The order of the levels of a Woods–Saxon model of the neutrons in ⁵⁶Ni

In the continuum in three dimensions, H = −21∇² + V(r), in MeV and fm, with V(r) = −51/(1 + e^(1.5(r − 4.9))). The spin–orbit term −0.7(ℓ·s)V′/r is added. The parameters are round model values. A level's label starts with its number of radial nodes plus one. In what order do the bound levels come, as 28 spin-½ particles fill them, and how short a proof does each step have?

Bounds are rounded outwards (lower ones down, upper ones up), and each staircase's heights away from the curve that it bounds, sometimes with an extra margin. Gaps between levels come from the printed numbers.

At a fixed energy ε, the reduced radial function obeys w″ = Qw, with Q = ℓ(ℓ + 1)/r² + (U − ε)/21 and U the whole potential. By Sturm's theorem its zeros count the sector's levels below ε, and raising Q can only remove zeros. So a staircase above Q can prove that one level is below ε, and a staircase below Q that the next is above. The table lists consecutive levels from a validated integration, with the running number of states. It then gives the gap to the next level, between the middles of their intervals and relative to the lower one's binding energy, a separating ε, and the fewest steps found for the two staircases, with at most 60 each and round radii.

level | E between | states | gap | ε | steps
1s1/2 | −41.17 and −41.16 | 2 | 19% | −39 | 5 + 2
1p3/2 | −33.15 and −33.14 | 6 | 5.4% | −32.2 | 31 + 28
1p1/2 | −31.35 and −31.34 | 8 | 22% | −28 | 10 + 6
1d5/2 | −24.34 and −24.33 | 14 | 15% | −22 | 15 + 12
2s1/2 | −20.587 and −20.586 | 16 | 0.71% | – | none found
1d3/2 | −20.440 and −20.439 | 20 | 27% | −18 | 14 + 8
1f7/2 | −15.00 and −14.99 | 28 | 29% | −13 | 17 + 21
2p3/2 | −10.68 and −10.67 | 32 | 20% | −9.6 | 55 + 27
1f5/2 | −8.5784 and −8.5783 | 38 | 1.1% | – | none found
2p1/2 | −8.4834 and −8.4833 | 40 | – | – | –
In this model the 28 particles close the 1f7/2 shell, at least 4.31 below 2p3/2.

Two of these pairs of staircases are written out below. On a step of height ±k², let a be k times its length. Then y = w′/w becomes k(y + k tanh a)/(k + y tanh a) for +k², and k(y − k tan a)/(k + y tan a) for −k². w starts at zero, and the last step adds a zero if it's entered with y < −k. A wall is an infinitely high step, which starts w at zero or ends the count. Each row gives the radius where a step ends, its height (proved in interval arithmetic), a, the new y and the zeros so far. The proof itself uses unrounded a and y.

For 1d3/2 < −18, ℓ = 2 and ℓ·s = −3/2, and a staircase above Q must give at least one zero:
r | height | a | y | zeros
0.83 | wall | – | ∞ | 0
1.3 | 7.154 | 1.257 | 3.146 | 0
1.65 | 2.003 | 0.4953 | 1.879 | 0
1.95 | 0.669 | 0.2454 | 1.337 | 0
2.25 | 0.059 | 0.07287 | 0.9674 | 0
2.55 | −0.31 | 0.1670 | 0.6756 | 0
2.85 | −0.537 | 0.2198 | 0.4244 | 0
3.7 | −0.662 | 0.6916 | −0.1741 | 0
4 | −0.54 | 0.2205 | −0.3578 | 0
4.3 | −0.362 | 0.1805 | −0.5245 | 0
4.6 | −0.144 | 0.1138 | −0.6744 | 0
5 | 0.164 | 0.1620 | −0.8318 | 0
5.5 | 0.497 | 0.3525 | −0.9878 | 0
∞ | 0.933 | – | k ≈ 0.9659 | 1

For 1f7/2 > −18, ℓ = 3 and ℓ·s = 3/2, and a staircase below Q must give no zeros:
r | height | a | y | zeros
2 | 1.435 | 2.396 | 1.218 | 0
2.6 | 0.234 | 0.2902 | 0.7917 | 0
3.1 | −0.243 | 0.2465 | 0.4755 | 0
4.6 | −0.487 | 1.047 | −0.3359 | 0
5 | −0.257 | 0.2028 | −0.5096 | 0
5.5 | 0.023 | 0.07583 | −0.6680 | 0
6.3 | 0.408 | 0.5110 | −0.7234 | 0
∞ | 0.835 | – | k ≈ 0.9138 | 0

For 1f7/2 < −13, ℓ = 3 and ℓ·s = 3/2, and a staircase above Q must give at least one zero:
r | height | a | y | zeros
1.25 | wall | – | ∞ | 0
1.8 | 5.868 | 1.332 | 2.785 | 0
2.15 | 1.898 | 0.4822 | 1.785 | 0
2.45 | 0.798 | 0.2680 | 1.326 | 0
2.7 | 0.213 | 0.1154 | 1.037 | 0
2.95 | −0.125 | 0.08839 | 0.7980 | 0
3.2 | −0.369 | 0.1519 | 0.5870 | 0
3.5 | −0.542 | 0.2209 | 0.3577 | 0
4.2 | −0.671 | 0.5734 | −0.1336 | 0
4.4 | −0.599 | 0.1548 | −0.2615 | 0
4.6 | −0.494 | 0.1406 | −0.3810 | 0
4.8 | −0.363 | 0.1205 | −0.4915 | 0
5 | −0.214 | 0.09252 | −0.5929 | 0
5.3 | 0.021 | 0.04347 | −0.7135 | 0
5.6 | 0.242 | 0.1476 | −0.8144 | 0
6.1 | 0.521 | 0.3609 | −0.9264 | 0
∞ | 0.78 | – | k ≈ 0.8832 | 1

For 2p3/2 > −13, ℓ = 1 and ℓ·s = 1/2, and a staircase below Q must give at most one zero:
r | height | a | y | zeros
0.5 | 6.19 | 1.244 | 2.939 | 0
0.74 | 1.84 | 0.3256 | 2.002 | 0
0.96 | 0.36 | 0.1320 | 1.447 | 0
1.15 | −0.3 | 0.1041 | 1.089 | 0
1.35 | −0.71 | 0.1685 | 0.7753 | 0
1.6 | −1.02 | 0.2525 | 0.4296 | 0
1.85 | −1.21 | 0.2750 | 0.1074 | 0
2.15 | −1.35 | 0.3486 | −0.3046 | 0
3.8 | −1.48 | 2.007 | 1.499 | 1
4.1 | −1.33 | 0.3460 | 0.7376 | 1
4.3 | −1.19 | 0.2182 | 0.4311 | 1
4.5 | −1.07 | 0.2069 | 0.1968 | 1
4.7 | −0.92 | 0.1918 | 0.01007 | 1
4.9 | −0.76 | 0.1744 | −0.1432 | 1
5.1 | −0.58 | 0.1523 | −0.2678 | 1
5.3 | −0.4 | 0.1265 | −0.3681 | 1
5.5 | −0.23 | 0.09592 | −0.4472 | 1
5.8 | −0.07 | 0.07937 | −0.5410 | 1
6.2 | 0.14 | 0.1497 | −0.6183 | 1
6.9 | 0.34 | 0.4082 | −0.6658 | 1
∞ | 0.53 | – | k ≈ 0.7280 | 1